Building the Kantorovich potential of three electrons on 7 sites of a triangular lattice

A finite lattice model has three electrons, at most one per site. Along two unit vectors at 60°, the sites are A (3,0), B (2,1), C (1,2), D (2,2), E (3,2), F (1,3), G (0,4):

    A
   B
  C D E
   F
  G

The gate-screened pair energy 100(1/r − 1/√(r² + 16)) is rounded to w = 76, 35, 28, 17, 9 at squared distances r² = 1, 3, 4, 7, 13. The mean occupations are ρ = A 0.2, B 0.6, C 0.3, D 0.6, E 0.6, F 0.5, G 0.2. A plan is a mixture of configurations (lists of occupied sites) with these means, and V is the least mean repulsion of any plan. No quantum state with these occupations has less.

The pair energies are
   B  C  D  E  F  G
A 76 28 35 28 17  9
B    76 76 35 35 17
C       76 28 76 35
D          76 76 28
E             35 17
F                76

Given any potential u on the sites, call a configuration's repulsion minus its sum of u its net energy. If c is the lowest of the 35 net energies, averaging gives V ≥ c + Σ u_i ρ_i. Start from the Fermi–Amaldi potential, 2/3 of Σ_{j≠i} w_ij ρ_j, rounded: u = A 68, B 84, C 106, D 110, E 68, F 86, G 58. The lowest is ADG, with c = 72 − 68 − 110 − 58 = −164, so V ≥ −164 + 257.2 = 93.2.

If every lowest configuration has at most k electrons in a set S, but ρ(S) > k, raising u on S by δ gains δ(ρ(S) − k), until a fuller configuration ties. Each step scans many sets for an S with a large gain. It lists the configurations that are lowest, then one that ties with them soonest and its present net energy.
1. S = BDF has ρ = 1.7 but gets 1 from ADG. ADF has 2 there, at 128 − 68 − 110 − 86 = −136, so δ = 28. Now u = (68, 112, 106, 138, 68, 114, 58), c = −192, V ≥ 112.8.
2. S = DE has ρ = 1.2 but gets 1 from ADF, ADG. DEG has 2 there, at 121 − 138 − 68 − 58 = −143, so δ = 49. Now u = (68, 112, 106, 187, 117, 114, 58), c = −241, V ≥ 122.6.
3. S = C has ρ = 0.3 but gets none from ADF, ADG, DEG. CDE has 1 there, at 180 − 106 − 187 − 117 = −230, so δ = 11. Now u = (68, 112, 117, 187, 117, 114, 58), c = −241, V ≥ 125.9.
4. S = B has ρ = 0.6 but gets none from ADF, ADG, CDE, DEG. BEF has 1 there, at 105 − 112 − 117 − 114 = −238, so δ = 3. Now u = (68, 115, 117, 187, 117, 114, 58), c = −241, V ≥ 127.7.
5. S = ABC has ρ = 1.1 but gets at most 1 from ADF, ADG, BEF, CDE, DEG. ACD has 2 there, at 139 − 68 − 117 − 187 = −233, so δ = 8. Now u = (76, 123, 125, 187, 117, 114, 58), c = −249, V ≥ 128.5.
6. S = BD has ρ = 1.2 but gets 1 from ACD, ADF, ADG, BEF, CDE. BDG has 2 there, at 121 − 123 − 187 − 58 = −247, so δ = 2. Now u = (76, 125, 125, 189, 117, 114, 58), c = −251, V ≥ 128.9.

The lowest configurations can now be mixed into ρ, and such a plan attains the bound:
probability | configuration | repulsion | sum of u
0.4 | BEF | 35 + 35 + 35 = 105 | 356
0.2 | BDG | 76 + 17 + 28 = 121 | 372
0.2 | CDE | 76 + 28 + 76 = 180 | 431
0.1 | ACD | 28 + 35 + 76 = 139 | 390
0.1 | ADF | 35 + 17 + 76 = 128 | 379
Hence V = 0.4·105 + 0.2·121 + 0.2·180 + 0.1·139 + 0.1·128 = 128.9, which is 63.58 below the mean field, Σ_{i<j} w_ij ρ_i ρ_j = 192.48. Relative to that 63.58, the gap was 56% initially, 25% after step 1, 4.7% after step 3 and 0.63% after step 5.